Relaxation rate of a birth–death process with pairwise autocatalysis

A count n = 0, 1, 2, … rises by one at rate b(n) = 12 + 0.5n + 0.2n(n − 1) (inflow + division + pairwise autocatalysis) and falls by one at rate d(n) = n(n − 1) + 40n/(n² + 25) (pairwise competition + substrate-inhibited removal). Bound the generator's gap Δ, with no cut-off on n.

Bounds are rounded outwards (lower ones down, upper ones up), and the constant B in Hardy's inequality is rounded up. Percentages come from the printed bounds.

For any observable f, the differences f(n+1) − f(n) decay under a tridiagonal matrix whose row n is −d(n), a(n) = b(n) + d(n+1), −b(n+1). Constants drop out, so its lowest level is Δ. A positive trial vector with successive ratios v(n) gives Chen's Barta-type bound Δ ≥ inf κ(n), κ = a(n) − d(n)/v(n−1) − b(n+1)v(n).
With v = 1, κ = (16n⁵ + 27n⁴ + 806n³ + 145n² + 9750n + 6750)/[10(n² + 25)(n² + 2n + 26)], and runs 27/26, 2.32, 3.47, 4.67, 6.00, 7.43, …. Its least value is at n = 0, so Δ ≥ 27/26.

From π(n+1)/π(n) = b(n)/d(n+1), the equilibrium π runs 0.0083, 0.065, 0.170, 0.240, 0.222, 0.151, 0.083, 0.038, 0.015, 0.0055, …, with median 4. Hardy's inequality gives Δ ≥ 1/(4B), where B is the largest product of a tail's probability and the resistance Σ1/(πb) between it and the median. From the unrounded π, the largest on each side are 0.2437 × 0.7216 for n ≤ 2 and 0.1437 × 0.6322 for n ≥ 6. So Δ ≥ 1/(4 × 0.176) ≥ 1.42.

To force κ ≥ x, take p(n) = b(n+1)v(n) from the pivots p(n) = a(n) − x − b(n)d(n)/p(n−1). Long values of b, d and a are shown to five digits, but used unrounded:
n | b | d | a | p at x = 5.2, rounded down | at 5.3, up
0 | 12 | 0 | 176/13 | 8.338 | 8.239
1 | 12.5 | 20/13 | 1001/58 | 9.752 | 9.625
2 | 13.4 | 138/29 | 1949/85 | 11.19 | 11.01
3 | 14.7 | 162/17 | 30.602 | 12.88 | 12.58
4 | 16.4 | 652/41 | 40.4 | 14.95 | 14.37
5 | 18.5 | 24 | 6397/122 | 17.53 | 16.24
6 | 21 | 2070/61 | 2471/37 | 20.93 | 17.61
7 | 23.9 | 1694/37 | 83.496 | 26.01 | 16.06
8 | 27.2 | 5304/89 | 102.60 | 35.07 | −3.637
9 | 30.9 | 3996/53 | 124.1 | – | –
As p(8) ≥ b(9), continue with v = 1. Then κ(9 + j) − 5.2 ≥ (16j⁵ + 695j⁴ + 12762j³ + 120937j² + 584590j + 1126750)/[10(j² + 18j + 106)(j² + 20j + 125)] ≥ 0, so Δ ≥ 5.2. The pivot −3.637 shows that a finite block has a level at or below 5.3, so Δ ≤ 5.3.

The same two tests, with x optimized:
pivots kept | tail v | Δ ≥ | Δ ≤ | width over the best upper bound | seconds
2 | 1 | 2.16 | 10.7 | 163% | 0.2
4 | 1 | 3.83 | 7.41 | 68% | 0.2
6 | 1 | 4.86 | 5.90 | 20% | 0.2
9 | 1 | 5.222 | 5.294 | 1.4% | 0.2
11 | 1 | 5.2380 | 5.2460 | 0.15% | 0.2
13 | 1 | 5.23952 | 5.24020 | 0.013% | 0.2
15 | 1 | 5.23962 | 5.23968 | 0.0011% | 0.2

So 5.23962 ≤ Δ ≤ 5.23968, a width of 0.0011% of the upper bound. Hardy reaches 27% of that bound, and v = 1 reaches 20%. The test function n has ⟨b⟩/Var n ≈ 16.47/2.875, about 1.09 times that bound (uncertified).